An exciton moving across a magnetic field

An electron and a hole with mass ratio m_h/m_e = 4 have pseudomomentum K = 2 across a field B = 4, which puts their guiding centres K/B = 0.5 apart. In units with reduced mass and Coulomb coupling 1, their relative motion has H = ½(p + A)² + 1.28(x − 0.5)² + 1.28y² − 1/r, with A = (−1.2y, 1.2x, 0). Enclose E, the lowest level with even parity under z → −z, in the 3D continuum.

Bounds, including intermediate ones, are rounded outwards (lower ones down, upper ones up). Gaps and percentages come from the printed numbers.

Expanded, H = H₀ − 1/r with H₀ = ½p² + 2ρ² − 1.28x + 1.2L_z + 0.32, where ρ² = x² + y². Its normal modes have Ω⁴ − 10.88Ω² + 6.5536 = 0, or Ω = 0.8 and 3.2, and motion along z is free. So its spectrum in the sector starts at E₀ = 2.

By the diamagnetic inequality, 0.275(p + A)² − 1/r ≥ −0.5/0.55. The rest of H is at least 1.201, so E ≥ 0.291. Giving 0.21p² to the attraction puts its level n = 1 at −0.5/0.42. Then H₀ − 0.21p² has Ω⁴ − 7.52Ω² + 0.7744 = 0, or Ω = 0.3232 and 2.723; and a classical minimum of −0.2199, so it's at least 1.303. Together, E ≥ 0.112. From above, the trial function e^(−λr) with nℓ, m = 1s, 0 has ⟨H⟩ = 0.5λ² − λ + 0.32 + 4/λ², and λ = 2 gives E ≤ 1.32.

To prove E ≥ ε, show that H − ε has no negative eigenvalue. For a share t of the kinetic energy, write H − ε = [t(p² + λ²)/2 − 1/r] + W. The bracket is diagonal in the Sturmians, which are Coulomb functions with the common exponent λ and ⟨1/r⟩ = 1. Its entries are tλn − 1, with n = radial nodes + ℓ + 1, so only the first few are negative. If W ≥ 0, then W ≥ WP(PWP)⁻¹PW for any projector P (Aronszajn), and with P on a few Sturmians that leaves a finite matrix. For one function φ, with w = ⟨s, Wφ⟩ on each Sturmian s, the determinant changes sign, so that one negative eigenvalue is lifted, if ⟨φ, Wφ⟩ + Σw²/(tλn − 1) < 0. Sturmians left out of a table have w = 0.

Take t = 0.29, λ = 2.5 and ε = 0.64. Then H₀ − 0.145p² has Ω⁴ − 8.56Ω² + 1.96 = 0, or Ω = 0.48523 and 2.8852; and a classical minimum of −0.095451, so it's at least 1.5897. That is at least ε + tλ²/2 = 1.54625, so W ≥ 0. For the single Sturmian φ with nℓ, m = 1s, 0, which L_z annihilates,
  Wφ = [1.775/r − 3.445 + 2ρ² − 1.28x]φ.
The table has each operator's element between s and φ at λ = 1. By scaling, w is their sum with the weights −3.445/2.5 = −1.378, 2/2.5³ = 0.128 and −1.28/2.5² = −0.2048, plus 1.775 for s = φ.
s (nℓ, m) | overlap | ρ² | x | w | tλn − 1 | w²/(tλn − 1)
1s, 0 | 1 | 2 | 0 | 0.6530 | −0.275 | −1.551
2s, 0 | −√2/2 | −3√2 | 0 | 0.4313 | 0.45 | 0.4134
2p, 1 | 0 | 0 | −1 | 0.2048 | 0.45 | 0.09321
2p, −1 | 0 | 0 | 1 | −0.2048 | 0.45 | 0.09321
3s, 0 | 0 | 2√3 | 0 | 0.4434 | 1.175 | 0.1673
3p, 1 | 0 | 0 | 1/2 | −0.1024 | 1.175 | 0.008924
3p, −1 | 0 | 0 | −1/2 | 0.1024 | 1.175 | 0.008924
3d, 0 | 0 | −√6 | 0 | −0.3135 | 1.175 | 0.08364
4s, 0 | 0 | −1 | 0 | −0.1280 | 1.9 | 0.008623
4d, 0 | 0 | 1 | 0 | 0.1280 | 1.9 | 0.008623
The last column and ⟨φ, Wφ⟩ = 0.6530 add up to −0.012 < 0. That lifts the bracket's only negative entry, so E ≥ 0.64.

Now P takes all Sturmians with n ≤ N. The upper bound is Rayleigh–Ritz's in the same shells, with its own λ, and both are checked in interval arithmetic.
N | functions | λ | t | lower | upper | gap/binding | seconds, given λ
1 | 1 | 2.4 | 0.31 | 0.66 | 1.32 | 0.58 | 0.02
2 | 4 | 3.5 | 0.17 | 0.73 | 1.06 | 0.29 | 0.02
3 | 10 | 2.5 | 0.264 | 0.805 | 0.943 | 0.12 | 0.03
5 | 35 | 4 | 0.124 | 0.850 | 0.878 | 0.025 | 0.04
7 | 84 | 4 | 0.122 | 0.8631 | 0.8683 | 0.0046 | 0.1
10 | 220 | 4 | 0.12 | 0.86583 | 0.86636 | 4.7e-4 | 0.2
14 | 560 | 4 | 0.122 | 0.866155 | 0.866183 | 2.5e-5 | 3
The binding energy obeys 1.133817 ≤ E₀ − E ≤ 1.133845, and relative gaps use its lower end. The earlier lower bounds fall short of the best upper one by 51% (diamagnetic inequality), 67% (shared kinetic energy) and 20% (one-function projection).

Keeping only the lowest angular momenta, at N = 10 and the same λ, with t searched afresh:
max ℓ | its weight in ψ at N = 14 (uncertified) | lower | upper
0 | 0.8505 | 0.66 | 1.15
1 | 0.0942 | 0.796 | 0.98
2 | 0.0416 | 0.841 | 0.903
3 | 0.0087 | 0.855 | 0.882
4 | 0.0033 | 0.8614 | 0.8728

The best Ritz function's moments (uncertified), with the first trial's in brackets, are ⟨1/r⟩ ≈ 1.56 (2.00), ⟨x²⟩ ≈ 0.296 (0.250), ⟨y²⟩ ≈ 0.201 (0.250), ⟨z²⟩ ≈ 0.517 (0.250), ⟨x⟩ ≈ 0.282 (0) and ⟨L_z⟩ ≈ −0.0978 (0).

Varying m_h/m_e, which leaves E₀ the same:
m_h/m_e | binding at least | at most
1.25 | 1.1078 | 1.1080
2 | 1.1137 | 1.1139
4 | 1.1338 | 1.1339
5 | 1.1428 | 1.1430

The sector's lowest level of H + gx is concave in g, and its slope is the mean ⟨x⟩. So the chords between lower bounds at ±g and E ≤ 0.866183 enclose that mean.
g | lower at g | lower at −g | mean ≥ | ≤
0.4 | 0.959213 | 0.731621 | 0.23 | 0.34
0.04 | 0.877228 | 0.854668 | 0.276 | 0.288
0.004 | 0.867281 | 0.865023 | 0.274 | 0.290
The exciton's velocity is dE/dK = 0.64·(0.5 − ⟨x⟩), so 0.1356 ≤ dE/dK ≤ 0.1434, against 0.32 without the field.